Binary alloy on the body-centred tetragonal lattice, with V₁, V₂, V₃, W₁ and W₂

The infinite body-centred tetragonal lattice consists of the integer points (x, y, z) with all three coordinates even or all odd, with metric R² = x² + y² + 3z². Each site has an occupation n = 0 or 1, and H = Σ V nᵢnⱼ + Σ W nᵢnⱼnₖ, counting each pair once, with couplings labelled by symmetry class. A solute atom has n = 1, and a host atom n = 0. W₁ acts on every image of the triangle (0,0,0), (2,0,0), (1,1,1) (8 per site). W₂ acts on every image of the right triangle (0,0,0), (2,0,0), (0,2,0) (4 per site).

class | R² | example | pairs per site
1 | 4 | (0,0,0) to (2,0,0) | 2
2 | 5 | (0,0,0) to (1,1,1) | 4
3 | 8 | (0,0,0) to (2,2,0) | 2

Bound the least energy per site E₀ at each concentration θ from 0 to 1, for (V₁, V₂, V₃, W₁, W₂) = (6, 3, 3, −2, 1), (5, 3, 3, 1, −1) and (20, 11, 13, 5, −7).

With spatial averages θ = ⟨n⟩, P = ⟨nᵢnⱼ⟩ and T = ⟨nᵢnⱼnₖ⟩, the energy per site is E = 2V₁P₁ + 4V₂P₂ + 2V₃P₃ + 8W₁T₁ + 4W₂T₂. An inequality that holds in every state of a small cluster can be averaged over all the cluster's symmetry images. That makes it a linear constraint on these moments in any configuration, periodic or not. Below, a, b, c, … are the values on a cluster's sites, in order, and brackets give the classes of their pairs. Coexisting domains of two structures attain the chord between their points (θ, E). Kanamori's method proves a chord to be E₀ by writing E minus the chord as a sum of nonnegative terms.

For (6, 3, 3, −2, 1), E = 12P₁ + 12P₂ + 6P₃ − 16T₁ + 4T₂. A search of periodic cells suggests these structures, with moments (θ, P₁, P₂, P₃, T₁, T₂):
I: the pure host; (0, 0, 0, 0, 0, 0); E = 0
II: solute atoms only where 2x + y ≡ 0 mod 5 (5-site cell, space group I4/m); (1/5, 0, 0, 0, 0, 0); E = 0
III: solute atoms only where 5x − y ≡ 0, 2, 6, 20 mod 24 (12-site cell, space group Ibam); (1/3, 1/12, 1/6, 0, 1/12, 0); E = 5/3
IV: solute atoms only where x − z ≡ 0 mod 4 (2-site cell, space group C2/m); (1/2, 1/4, 1/4, 0, 1/8, 0); E = 4
V: host atoms only where x − y ≡ 0 mod 3 (3-site cell, space group Fmmm); (2/3, 1/3, 1/2, 1/2, 1/3, 1/6); E = 25/3
VI: the pure solute; (1, 1, 1, 1, 1, 1); E = 18

On the triangle a (0,0,0), b (2,0,0), c (1,1,1) [ab in class 1; abc in T₁], L₁ = ⟨ab(1−c)⟩ = P₁ − T₁ ≥ 0.
On the tetrahedron a (0,0,0), b (2,0,0), c (0,2,0), d (1,1,1) [ad in class 2; abc in T₂; abd, acd in T₁], L₂ = ⟨abc(1−d) + ad(1−b)(1−c)⟩ = P₂ − 2T₁ + T₂ ≥ 0.
Chord I–II is exact, as E = 12L₁ + 2L₂ + 10P₂ + 6P₃ + 2T₂ ≥ 0.
On a (0,0,0), b (2,0,0), c (0,2,0), d (2,2,0), e (1,1,1), add these lines, whose means follow the arrows:
  −2(a + b + c + d + e) → −10θ
  2(ab + ac + bd + cd) → 8P₁
  2(ae + be + ce + de) → 8P₂
  2(ad + bc) → 4P₃
  −2(abe + ace + bde + cde) → −8T₁
  −(abc + abd + acd + bcd) → −4T₂
Over 2⁵ states the least sum is −2, so L₃ = 1 − 5θ + 4P₁ + 4P₂ + 2P₃ − 4T₁ − 2T₂ ≥ 0.
Chord II–III is exact, as E − ((25/2)θ − 5/2) = 2L₁ + 2L₂ + (5/2)L₃ + P₃ + 7T₂ ≥ 0.
On the square a (0,0,0), b (2,0,0), c (0,2,0), d (2,2,0) [ab, ac, bd, cd in class 1; ad, bc in 3], the integer N = a+b+c+d has ⟨N⟩ = 4θ and ⟨N²⟩ = 4θ + 8P₁ + 4P₃, so (N−1)(N−2) ≥ 0 gives L₄ = 1 − 4θ + 4P₁ + 2P₃ ≥ 0.
Chord III–IV is exact, as E − (14θ − 3) = 4L₂ + 2L₃ + L₄ + 4T₂ ≥ 0.
On (0,0,0), (2,0,0), (0,2,0) [ab, ac in 1; bc in 3; abc in T₂], L₅ = ⟨(1−a)(1−b)(1−c)⟩ = 1 − 3θ + 2P₁ + P₃ − T₂ ≥ 0.
On the sites of L₄, N = a+b+c+d has ⟨N⟩ = 4θ and ⟨N²⟩ = 4θ + 8P₁ + 4P₃, so (N−2)(N−3) ≥ 0 gives L₆ = 3 − 8θ + 4P₁ + 2P₃ ≥ 0.
On the sites of L₃, add:
  −(a + b + c + d) − 2e → −6θ
  2(ae + be + ce + de) → 8P₂
  −2(abe + ace + bde + cde) → −8T₁
  abc + abd + acd + bcd → 4T₂
Over 2⁵ states the least sum is −2, so L₇ = 1 − 3θ + 4P₂ − 4T₁ + 2T₂ ≥ 0.
Chord IV–V is exact, as E − (26θ − 9) = 4L₂ + 4L₅ + L₆ + 2L₇ ≥ 0.
On (0,0,0), (2,0,0), (1,1,1) [ac, bc in class 2; abc in T₁], L₈ = ⟨c(1−a)(1−b)⟩ = θ − 2P₂ + T₁ ≥ 0.
Chord V–VI is exact, as E − (29θ − 11) = 6L₅ + 5L₇ + 4L₈ ≥ 0.

The formation energies E − 18θ are −18/5 (II), −13/3 (III), −5 (IV) and −11/3 (V). A linear program at fixed θ also bounds E₀, starting from the range that the one-site moment leaves each term alone (Fréchet's inequalities). The table gives its bound at the θ of II, III, IV and V as larger clusters are admitted, and the worst gap there, relative to the 2 by which IV beats a random arrangement with the same θ, which has E = 6.

θ | 1/5 | 1/3 | 1/2 | 2/3 | gap
each term alone (Fréchet) | −16/5 | −16/3 | −8 | −2/3 | 600%
plus L on ≤ 3 sites | −4/5 | −4/3 | −2 | 10/3 | 300%
plus L on ≤ 4 sites | 0 | 1/3 | 3 | 23/3 | 67%
plus L on ≤ 5 sites | 0 | 5/3 | 4 | 25/3 | 0

For (5, 3, 3, 1, −1), E = 10P₁ + 12P₂ + 6P₃ + 8T₁ − 4T₂. The candidates are:
I: θ = 0, E = 0
II: θ = 1/5, E = 0
VII: solute atoms only where y ≡ 0 mod 3 (3-site cell, space group Immm); (1/3, 1/6, 0, 0, 0, 0); E = 5/3
VIII: solute atoms only where 2x + y ≡ 0, 2 mod 5 (5-site cell, space group C2/m); (2/5, 1/10, 1/10, 1/10, 0, 0); E = 14/5
IX: solute atoms only where 3x − y ≡ 0, 2 mod 8 (4-site cell, space group Imma); (1/2, 1/4, 1/8, 1/4, 0, 1/8); E = 5
X: host atoms only where y ≡ 0 mod 3 (3-site cell, space group Immm); (2/3, 1/2, 1/3, 1/3, 1/6, 1/3); E = 11
XI: host atoms only where 3x − y ≡ 0 mod 8 (4-site cell, space group Immm); (3/4, 1/2, 1/2, 5/8, 1/4, 3/8); E = 61/4
XII: host atoms only where 2x + y ≡ 0 mod 5 (5-site cell, space group I4/m); (4/5, 3/5, 3/5, 3/5, 2/5, 2/5); E = 92/5
VI: θ = 1, E = 32

On (0,0,0), (2,0,0), (0,2,0) [bc in class 3; abc in T₂], L₉ = ⟨bc(1−a)⟩ = P₃ − T₂ ≥ 0.
Chord I–II is exact, as E = 4L₉ + 10P₁ + 12P₂ + 2P₃ + 8T₁ ≥ 0.
Chord II–VII is exact, as E − ((25/2)θ − 5/2) = (5/2)L₃ + 2P₂ + P₃ + 18T₁ + T₂ ≥ 0.
On the tetrahedron a (0,0,0), b (2,0,0), c (0,2,0), d (1,1,1) [ab, ac in 1; ad, bd, cd in 2; bc in 3; abc in T₂; abd, acd in T₁], L₁₀ = ⟨bcd(1−a) + (1−a)(1−b)(1−c)(1−d)⟩ = 1 − 4θ + 2P₁ + 3P₂ + P₃ − 2T₁ − T₂ ≥ 0.
On a (0,−2,0), b (−2,0,0), c (0,0,0), d (2,0,0), e (0,2,0), f (−1,−1,1), g (1,−1,1), k (−1,1,1), l (1,1,1), add:
  2c → 2θ
  −(ac + bc + cd + ce) → −4P₁
  −(cf + cg + ck + cl) → −4P₂
  acf + acg + bcf + bck + cdg + cdl + cek + cel + cfg + cfk + cgl + ckl → 12T₁
  abc + acd + bce + cde → 4T₂
Over 2⁹ states the least sum is 0, so L₁₁ = θ − 2P₁ − 2P₂ + 6T₁ + 2T₂ ≥ 0.
Chord VII–VIII is exact, as E − (17θ − 4) = 2L₃ + 2L₁₀ + L₁₁ + 14T₁ ≥ 0.
On the sites of L₃, add:
  −2e − 3(a + b + c + d) → −14θ
  2(ab + ac + bd + cd) → 8P₁
  ae + be + ce + de → 4P₂
  2(ad + bc) → 4P₃
  −(abc + abd + acd + bcd) → −4T₂
Over 2⁵ states the least sum is −4, so L₁₂ = 2 − 7θ + 4P₁ + 2P₂ + 2P₃ − 2T₂ ≥ 0.
Chord VIII–IX is exact, as E − (22θ − 6) = 4L₁₀ + L₁₁ + L₁₂ + 10T₁ ≥ 0.
On (0,0,0), (2,2,0), (1,1,1) [ac, bc in 2; ab in 3], (a+b+c−1)(a+b+c−2) ≥ 0 gives L₁₃ = 1 − 3θ + 2P₂ + P₃ ≥ 0.
On (0,0,0), (2,0,0), (1,1,1) [ab in 1; ac, bc in 2; abc in T₁], L₁₄ = ⟨(1−a)(1−b)(1−c)⟩ = 1 − 3θ + P₁ + 2P₂ − T₁ ≥ 0.
On the tetrahedron a (0,0,0), b (2,0,0), c (1,−1,1), d (1,1,1), add:
  a + b + c + d → 4θ
  −2(ab + cd) → −4P₁
  −2(ac + ad + bc + bd) → −8P₂
  3(abc + abd + acd + bcd) → 12T₁
Over 2⁴ states the least sum is 0, so L₁₅ = θ − P₁ − 2P₂ + 3T₁ ≥ 0.
Chord IX–X is exact, as E − (36θ − 13) = 2L₁₂ + 2L₁₃ + 7L₁₄ + 5L₁₅ ≥ 0.
On the sites of L₁₄, ⟨a(1−b)(1−c) + b(1−a)(1−c)⟩ = 2θ − 2P₁ − 2P₂ + 2T₁, so L₁₆ = θ − P₁ − P₂ + T₁ ≥ 0.
On a (0,0,0), b (2,0,0), c (0,2,0), d (2,2,0), e (1,1,1) [ab, ac, bd, cd in 1; ae, be, ce, de in 2; ad, bc in 3], N = a+b+c+d+e has ⟨N⟩ = 5θ and ⟨N²⟩ = 5θ + 8P₁ + 8P₂ + 4P₃, so (N−3)(N−4) ≥ 0 gives L₁₇ = 6 − 15θ + 4P₁ + 4P₂ + 2P₃ ≥ 0.
Chord X–XI is exact, as E − (51θ − 23) = 4L₅ + 13L₁₄ + 3L₁₅ + 12L₁₆ + L₁₇ ≥ 0.
Chord XI–XII is exact, as E − (63θ − 32) = 4L₅ + 6L₈ + 22L₁₄ + 24L₁₆ + L₁₇ ≥ 0.
On (0,0,0), (2,2,0) [in class 3], L₁₈ = ⟨(1−a)(1−b)⟩ = 1 − 2θ + P₃ ≥ 0.
Chord XII–VI is exact, as E − (68θ − 36) = 4L₅ + 10L₈ + 30L₁₄ + 28L₁₆ + 2L₁₈ ≥ 0.
The formation energies E − 32θ are −32/5 (II), −9 (VII), −10 (VIII), −11 (IX), −31/3 (X), −35/4 (XI) and −36/5 (XII). At θ = 2/3 the linear program's bound, with Fréchet's inequalities always kept, drops from 11 to 98/9 without L₁₄ and 10 without L₁₅. No other single L matters there.

For (20, 11, 13, 5, −7), E = 40P₁ + 44P₂ + 26P₃ + 40T₁ − 28T₂. The candidates are:
I: θ = 0, E = 0
II: θ = 1/5, E = 0
VII: θ = 1/3, E = 20/3
XIII: solute atoms only at (0,0,0), (4,0,0), (0,4,0), (1,1,1), with periods (0,0,2), (3,3,1), (3,−3,1) (9-site cell, space group I4/mmm); (4/9, 2/9, 1/9, 1/9, 0, 1/9); E = 122/9
IX: θ = 1/2, E = 37/2
XIV: host atoms only at (0,0,0), (2,0,0), (0,2,0), with periods (4,0,0), (0,4,0), (2,2,2) (8-site cell, space group I4/mmm); (5/8, 1/2, 1/4, 1/2, 1/8, 1/2); E = 35
X: θ = 2/3, E = 122/3
XV: host atoms only where x + y + z ≡ 0 mod 4 (4-site cell, space group I4/mmm); (3/4, 1/2, 1/2, 3/4, 1/4, 1/2); E = 115/2
VI: θ = 1, E = 122

On (0,0,0), (2,0,0), (0,2,0) [ab, ac in class 1; abc in T₂], ⟨ab(1−c) + ac(1−b)⟩ = 2P₁ − 2T₂, so L₁₉ = P₁ − T₂ ≥ 0.
Chord I–II is exact, as E = 26L₉ + 2L₁₉ + 38P₁ + 44P₂ + 40T₁ ≥ 0.
On the sites of L₃, add:
  −4(a + b + c + d + e) → −20θ
  4(ab + ac + bd + cd) → 16P₁
  4(ae + be + ce + de) → 16P₂
  4(ad + bc) → 8P₃
  −3(abe + ace + bde + cde) → −12T₁
  −3(abc + abd + acd + bcd) → −12T₂
Over 2⁵ states the least sum is −4, so L₂₀ = 1 − 5θ + 4P₁ + 4P₂ + 2P₃ − 3T₁ − 3T₂ ≥ 0.
Chord II–VII is exact, as E − (50θ − 10) = 8L₃ + 6L₉ + 2L₂₀ + 4P₂ + 78T₁ ≥ 0.
Chord VII–XIII is exact, as E − (62θ − 14) = 2L₉ + 4L₁₀ + 4L₁₁ + 10L₂₀ + 54T₁ ≥ 0.
On the octahedron a (0,0,0), b (2,0,0), c (0,2,0), d (1,−1,1), e (−1,1,1), f (1,1,1), add:
  −2(a + b + c + d + e + f) → −12θ
  2(ab + ac + df + ef) → 8P₁
  2(bc + de) → 4P₃
  2(abd + ace + bdf + cef) + abf + acf + adf + aef → 12T₁
  −4(abc + def) → −8T₂
Over 2⁶ states the least sum is −4, so L₂₁ = 1 − 3θ + 2P₁ + P₃ + 3T₁ − 2T₂ ≥ 0.
Chord XIII–IX is exact, as E − (89θ − 26) = 12L₁₀ + L₁₁ + 5L₁₃ + 9L₂₁ + 31T₁ ≥ 0.
On a (0,0,0), b (2,0,0), c (0,2,0), d (2,2,0), e (1,−1,1), f (−1,1,1), g (1,1,1), k (3,1,1), add:
  −2(f + k) − 4e − 5(a + b + c + d) − 8g → −36θ
  4(cd + eg) + 3(ac + bd) + 2(ab + fg + gk) → 20P₁
  3(ag + bg + cg + dg) + 2(ae + be) + af + bk + cf + dk → 20P₂
  2(ad + bc) + ef + ek → 6P₃
  −(acg + afg + bdg + bgk + cfg + dgk) − 2(aeg + beg + cdg) → −12T₁
  −(abc + abd + efg + egk) − 2(acd + bcd) → −8T₂
Over 2⁸ states the least sum is −10, so L₂₂ = 5 − 18θ + 10P₁ + 10P₂ + 3P₃ − 6T₁ − 4T₂ ≥ 0.
Chord IX–XIV is exact, as E − (132θ − 95/2) = 22L₁₀ + (39/2)L₁₄ + (71/2)L₁₅ + L₂₁ + L₂₂ ≥ 0.
Chord XIV–X is exact, as E − (136θ − 50) = 4L₉ + 16L₁₀ + 24L₁₄ + 36L₁₅ + 2L₂₂ ≥ 0.
On the square a (0,0,0), b (2,0,0), c (0,2,0), d (2,2,0), add:
  −4(a + b + c + d) → −16θ
  4(ab + ac + bd + cd) → 16P₁
  4(ad + bc) → 8P₃
  −3(abc + abd + acd + bcd) → −12T₂
Over 2⁴ states the least sum is −4, so L₂₃ = 1 − 4θ + 4P₁ + 2P₃ − 3T₂ ≥ 0.
Chord X–XV is exact, as E − (202θ − 94) = 22L₅ + 70L₁₄ + 14L₁₅ + 68L₁₆ + 2L₂₃ ≥ 0.
Chord XV–VI is exact, as E − (258θ − 136) = 22L₅ + 28L₈ + 112L₁₄ + 124L₁₆ + 2L₂₃ ≥ 0.
The formation energies E − 122θ are −122/5 (II), −34 (VII), −122/3 (XIII), −85/2 (IX), −165/4 (XIV), −122/3 (X) and −34 (XV). At θ = 2/3 the linear program's bound drops from 122/3 to 352/9 without L₁₅. No other single L matters there.

The searches whose results were kept took 0.8 s, with candidate clusters and inequalities already listed.